Charge transfer with three strictly correlated electrons on 9 sites of a triangular lattice

A finite lattice model has three electrons, at most one per site. Along two unit vectors at 60°, the sites are A (2,0), B (1,1), C (2,1), D (3,1), E (4,1), F (5,1), G (0,2), H (1,2), J (1,3):

    A
   B C D E F
  G H
     J

The gate-screened pair energy 120(1/r − 1/√(r² + 16)) is rounded to w = 91, 42, 33, 20, 16, 12, 11, 9, 6 at squared distances r² = 1, 3, 4, 7, 9, 12, 13, 16, 21. For 0 ≤ x ≤ 0.6 the mean occupations are ρ = A 0.3, B 0.3, C 0.7 − x, D 0.5, E 0.1 + x, F x, G 0.2, H 0.6 − x, J 0.3. A plan is a mixture of configurations (lists of occupied sites) with these means, and V(x) is the least mean repulsion of any plan.

The pair energies are
   B  C  D  E  F  G  H  J
A 91 91 42 20 11 33 42 20
B    91 33 16  9 91 91 33
C       91 33 16 42 91 42
D          91 33 20 42 33
E             91 11 20 20
F                 6 11 12
G                   91 42
H                      91

Lower bounds. For a potential u on the sites, let c be the least of repulsion minus summed u over the 84 configurations. Averaging over a plan gives V(x) ≥ c + Σ u_i ρ_i(x), a line of slope u_E + u_F − u_C − u_H. Each u below is optimal at the stated x, and a configuration that attains c is in brackets.
1. At x = 0, u = (106, 146, 204, 106, 26, 0, 106, 177, 79) has c = 224 − 487 = −263 (ACH) and Σuρ = 425.1 − 355x, so V ≥ 162.1 − 355x.
2. At x = 0.6, u = (22, 16, 40, 103, 144, 81, 0, 22, 19) has c = 122 − 247 = −125 (AEF) and Σuρ = 124.2 + 163x, so V ≥ −0.8 + 163x.
3. Lines 1 and 2 cross at x ≈ 0.31, where u = (40, 44, 84, 69, 25, 0, 15, 55, 24) has c = 126 − 164 = −38 (ADH) and Σuρ = 164.2 − 114x, so V ≥ 126.2 − 114x.
4. Lines 1 and 3 cross at x ≈ 0.15, where u = (75, 97, 160, 93, 26, 0, 43, 101, 52) has c = 126 − 269 = −143 (ADH) and Σuρ = 297.5 − 235x, so V ≥ 154.5 − 235x.
5. Lines 2 and 3 cross at x ≈ 0.46, where u = (29, 18, 64, 100, 119, 54, 0, 29, 9) has c = 86 − 183 = −97 (ADF) and Σuρ = 140.9 + 80x, so V ≥ 43.9 + 80x.
6. Lines 1 and 4 cross at x ≈ 0.06, where u = (75, 115, 160, 93, 26, 0, 75, 133, 66) has c = 126 − 301 = −175 (ADH) and Σuρ = 332.7 − 267x, so V ≥ 157.7 − 267x.
7. Lines 3 and 4 cross at x ≈ 0.23, where u = (48, 69, 109, 69, 25, 0, 15, 72, 24) has c = 126 − 189 = −63 (ADH) and Σuρ = 201.8 − 156x, so V ≥ 138.8 − 156x.
8. Lines 3 and 5 cross at x ≈ 0.42, where u = (31, 20, 66, 100, 65, 0, 0, 31, 9) has c = 86 − 131 = −45 (ADF) and Σuρ = 139.3 − 32x, so V ≥ 94.3 − 32x.
9. Lines 2 and 5 cross at x ≈ 0.54, where u = (10, 16, 45, 81, 117, 54, 0, 27, 9) has c = 60 − 136 = −76 (AEJ) and Σuρ = 110.4 + 99x, so V ≥ 34.4 + 99x.
10. Lines 4 and 7 cross at x ≈ 0.20, where u = (75, 96, 159, 92, 25, 0, 42, 99, 51) has c = 126 − 266 = −140 (ADH) and Σuρ = 294.2 − 233x, so V ≥ 154.2 − 233x.
11. Lines 3 and 8 cross at x ≈ 0.39, where u = (31, 35, 66, 60, 25, 0, 15, 46, 24) has c = 95 − 115 = −20 (ADJ) and Σuρ = 136.3 − 87x, so V ≥ 116.3 − 87x.

Upper bounds. At both ends, and wherever the highest line changes, a plan attains it:
x = 0: 0.3 ADH + 0.3 BCJ + 0.1 CDG + 0.1 CDH + 0.1 CEH + 0.1 CGH costs 0.3·126 + 0.3·166 + 0.1·153 + 0.1·224 + 0.1·144 + 0.1·224 = 162.1.
Lines 1 and 6, x = 4.4/88 = 0.05: 0.3 ADH + 0.25 BCJ + 0.15 CDG + 0.15 CEH + 0.05 BDH + 0.05 CFH + 0.05 CGJ costs 0.3·126 + 0.25·166 + 0.15·153 + 0.15·144 + 0.05·166 + 0.05·118 + 0.05·126 = 144.35.
Lines 6 and 4, x = 3.2/32 = 0.1: 0.3 ADH + 0.2 BCJ + 0.1 BDJ + 0.1 CDG + 0.1 CEG + 0.1 CEH + 0.1 CFH costs 0.3·126 + 0.2·166 + 0.1·99 + 0.1·153 + 0.1·86 + 0.1·144 + 0.1·118 = 131.
Lines 4 and 10, x = 0.3/2 = 0.15: 0.3 ADH + 0.15 BDJ + 0.15 CEG + 0.15 CFH + 0.1 BCJ + 0.05 BCE + 0.05 CDG + 0.05 CEJ costs 0.3·126 + 0.15·99 + 0.15·86 + 0.15·118 + 0.1·166 + 0.05·140 + 0.05·153 + 0.05·95 = 119.25.
Lines 10 and 7, x = 15.4/77 = 0.2: 0.3 ADH + 0.2 BDJ + 0.2 CEG + 0.1 BCE + 0.1 CFH + 0.1 CFJ costs 0.3·126 + 0.2·99 + 0.2·86 + 0.1·140 + 0.1·118 + 0.1·70 = 107.6.
Lines 7 and 3, x = 12.6/42 = 0.3: 0.2 ADH + 0.2 BDF + 0.2 CEG + 0.1 AEH + 0.1 BDJ + 0.1 CEJ + 0.1 CFJ costs 0.2·126 + 0.2·75 + 0.2·86 + 0.1·82 + 0.1·99 + 0.1·95 + 0.1·70 = 92.
Lines 3 and 11, x = 9.9/27 = 11/30: 4/15 BDF + 0.2 CEG + 1/6 AEH + 2/15 ADJ + 0.1 CEJ + 1/15 DFH + 1/30 BDJ + 1/30 CFJ costs (4/15)·75 + 0.2·86 + (1/6)·82 + (2/15)·95 + 0.1·95 + (1/15)·86 + (1/30)·99 + (1/30)·70 = 84.4.
Lines 11 and 8, x = 22/55 = 0.4: 0.3 BDF + 0.2 CEG + 0.1 ADJ + 0.1 AEH + 0.1 AEJ + 0.1 CEJ + 0.1 DFH costs 0.3·75 + 0.2·86 + 0.1·95 + 0.1·82 + 0.1·60 + 0.1·95 + 0.1·86 = 81.5.
Lines 8 and 5, x = 50.4/112 = 0.45: 0.25 AEJ + 0.25 BDF + 0.2 CEG + 0.15 DFH + 0.05 ADF + 0.05 BDE + 0.05 CEJ costs 0.25·60 + 0.25·75 + 0.2·86 + 0.15·86 + 0.05·86 + 0.05·140 + 0.05·95 = 79.9.
Lines 5 and 9, x = 9.5/19 = 0.5: 0.3 AEJ + 0.3 BDF + 0.1 CEF + 0.1 CEG + 0.1 DEG + 0.1 DFH costs 0.3·60 + 0.3·75 + 0.1·140 + 0.1·86 + 0.1·122 + 0.1·86 = 83.9.
Lines 9 and 2, x = 35.2/64 = 0.55: 0.3 AEJ + 0.3 BDF + 0.15 CEF + 0.15 DEG + 0.05 DFG + 0.05 EFH costs 0.3·60 + 0.3·75 + 0.15·140 + 0.15·122 + 0.05·59 + 0.05·122 = 88.85.
x = 0.6: 0.2 AEJ + 0.2 BDF + 0.2 DEG + 0.1 AEF + 0.1 BEF + 0.1 CEF + 0.1 DFJ costs 0.2·60 + 0.2·75 + 0.2·122 + 0.1·122 + 0.1·116 + 0.1·140 + 0.1·78 = 97.
Mixing neighbouring plans attains it in between, so V is exact throughout. Its greatest sag below its end-to-end chord is 37.92, and relative to that the largest gap was 105% with 2 lines, 27% with 3, 18% with 4, 7.6% with 5 to 7, 1.9% with 8 and 1.6% with 9 or 10.

At a kink two potentials are optimal, so their difference stops a combination of counts n from fluctuating:
x | slope | in every optimal plan
0.05 | −355 → −267 | 31n(EF) + 18n(DJ) − 13n(CH) = 5, and also n(CDHJ) = 2
0.1 | −267 → −235 | 16n(GH) + 9n(B) + 7n(J) = 16, and also n(BGH) = 1
0.15 | −235 → −233 | n(AF) − n(H) = 0
0.2 | −233 → −156 | 27n(EF) + 4n(D) − 23n(C) = 4, and also n(CD) = 1
0.3 | −156 → −114 | 25n(BC) + 17n(H) + 8n(A) = 25, and also n(ABC) = 1
11/30 | −114 → −87 | n(EFGJ) − n(C) = 1
0.4 | −87 → −32 | 11n(DE) + 3n(ACF) = 14
0.45 | −32 → 80 | 28n(EF) + n(DGJ) = 29
0.5 | 80 → 99 | 19n(FGJ) + 17n(BEH) = 36
0.55 | 99 → 163 | 32n(EF) + 27n(D) + 17n(A) + 15n(J) + 5n(BG) = 64, and also n(ACDH) = 1
For any bias b between −32 and 80, V(x) − bx is least at x = 0.45.